The Ising ferromagnet in a field on a two-dimensional net with coordination 6 and 8, from its Lee–Yang zeros

The infinite net has sites A and B in each cell (r₁,r₂). The bonds are A–B, A–B(−1,0), A–B(0,−1), A–B(0,1), A–B(−1,−1), A–B(−1,1), B–B(0,1) and their translates, where a bare letter means cell 0. Relative to all spins up, each bond of unlike spins has weight u = e^(−2βJ) = 2/3, and each down spin z = e^(−2βh) = 1/4. Bound p = lim (ln Z)/N per site.

Bounds, including that on the zeros' angle, are rounded outwards (lower ones down, upper ones up). Gaps come from the printed numbers.

By Lee and Yang all zeros lie at z = e^(iθ), so p is the mean of g(x) = ½ ln(9/16 + (1/4)x) over x = 2 − 2cos θ in [0, 4], and g's derivatives alternate in sign. The cluster expansion p = Σ bₖzᵏ gives cₖ = ⟨cos kθ⟩ = −k bₖ, and then ⟨x⟩ = 2 − 2c₁, ⟨x²⟩ = 6 − 8c₁ + 2c₂, and so on.

A cell has one site of coordination 6 and one site of coordination 8, seven bonds, four triangles and 14 four-rings. Expanding the density of down spins on Weitz's tree of self-avoiding walks gives, per cell of two sites:
2b₁ = u⁶ + u⁸, so c₁ = −416/6561
2b₂ = (11/2)u¹² − 5u¹⁴ − (3/2)u¹⁶, so c₂ ≈ −0.02298
2b₃ = 19u¹⁶ − (62/3)u¹⁸ − 26u²⁰ + 25u²² + (10/3)u²⁴, so c₃ ≈ −0.01599
2b₄ = 6u¹⁸ + 44u²⁰ − 14u²² − (1293/4)u²⁴ + 371u²⁶ + (79/2)u²⁸ − 115u³⁰ − (35/4)u³², so c₄ ≈ −0.01171
2b₅ = 5u²⁰ + 37u²² + 87u²⁴ + 104u²⁶ − 2001u²⁸ + (11076/5)u³⁰ + 1958u³² − 3370u³⁴ + 434u³⁶ + 506u³⁸ + (126/5)u⁴⁰, so c₅ ≈ −0.009516
2b₆ = 5u²² + 45u²⁴ + 132u²⁶ + 235u²⁸ − 105u³⁰ − (15159/2)u³² + 4896u³⁴ + (94966/3)u³⁶ − 45957u³⁸ + 2769u⁴⁰ + (64744/3)u⁴² − (10861/2)u⁴⁴ − 2170u⁴⁶ − 77u⁴⁸, so c₆ ≈ −0.007971

For k = 0, 1, …, the moments mₖ = ⟨xᵏ⟩ begin 1, 13954/6561, then about 6.46128, 21.6584, 76.0470, 274.339. The means of (4 − x)xᵏ begin 12290/6561, then about 2.04596, 4.18674, 10.5865, 29.8487. These means, and the rules and series below, use the unrounded cₖ.

A Gauss, Radau or Lobatto rule replaces the spectrum by a few weighted nodes with the same moments up to order K, fixing none, one or both ends of x's range as nodes. The others are the roots of a polynomial that is orthogonal under the weight which vanishes at those ends. The rule integrates a Hermite interpolant of g, whose remainder has one sign, so rules with a node at 0 give lower bounds and the others upper bounds.
K = 1: Lobatto gives 0.4683 g(0) + 0.5317 g(4) ≈ −0.1347 + 0.1186, so p ≥ −0.017.
   Gauss gives g(2.127), so p ≤ 0.046.
K = 2: Radau gives 0.2999 g(0) + 0.7001 g(3.038) ≈ −0.0863 + 0.0977, so p ≥ 0.011.
   Radau gives 0.6442 g(1.092) + 0.3558 g(4) ≈ −0.0579 + 0.0794, so p ≤ 0.022.
K = 3: Lobatto gives 0.218345 g(0) + 0.511764 g(2.04635) + 0.26989 g(4) ≈ −0.062814 + 0.018288 + 0.060224, so p ≥ 0.0156.
   Gauss, from the roots of x² − 4.0849x + 2.2266, gives 0.4698 g(0.6478) + 0.5302 g(3.437) ≈ −0.0757 + 0.0933, so p ≤ 0.0176.
K = 4: Radau, from the roots of x² − 5.05122x + 5.16216, gives 0.170562 g(0) + 0.400224 g(1.4226) + 0.429214 g(3.6286) ≈ −0.04907 − 0.01709 + 0.08263, so p ≥ 0.01647.
   Radau, from the roots of x² − 3.080646x + 1.129696, gives 0.367332 g(0.425469) + 0.41652 g(2.6552) + 0.216144 g(4) ≈ −0.073865 + 0.042485 + 0.048231, so p ≤ 0.01686.

Gaps are relative to the last row's midpoint, p ≈ 0.0167.
K | p ≥ | p ≤ | gap/p
5 | 0.016626 | 0.016705 | 0.47%
6 | 0.016657 | 0.016675 | 0.11%
7 | 0.0166644 | 0.0166682 | 0.023%
These rules and 7 exact moments took 2 s. Up to K = 1 the lower rules don't beat the trivial p ≥ 0. The cluster expansion begins with about 0.01585 + 0.0007181 + 8.330×10⁻⁵ + 1.144×10⁻⁵ ≈ 0.01666. Over a range of z, until the bounds grow wide, K = 7 gives:
z | p ≥ | p ≤
1/10 | 0.006461 | 0.006462
1/4 | 0.016664 | 0.016669
1/2 | 0.03505 | 0.03596

The magnetization is M = ⟨(15/16)/(9/16 + (1/4)x)⟩. That function's derivatives have the opposite signs, so the K = 7 rules swap sides and give 0.964781 ≤ M ≤ 0.964840. The lowest node of the upper rule for p, x = 0.172, proves that zeros come within 0.418 radians of z = 1.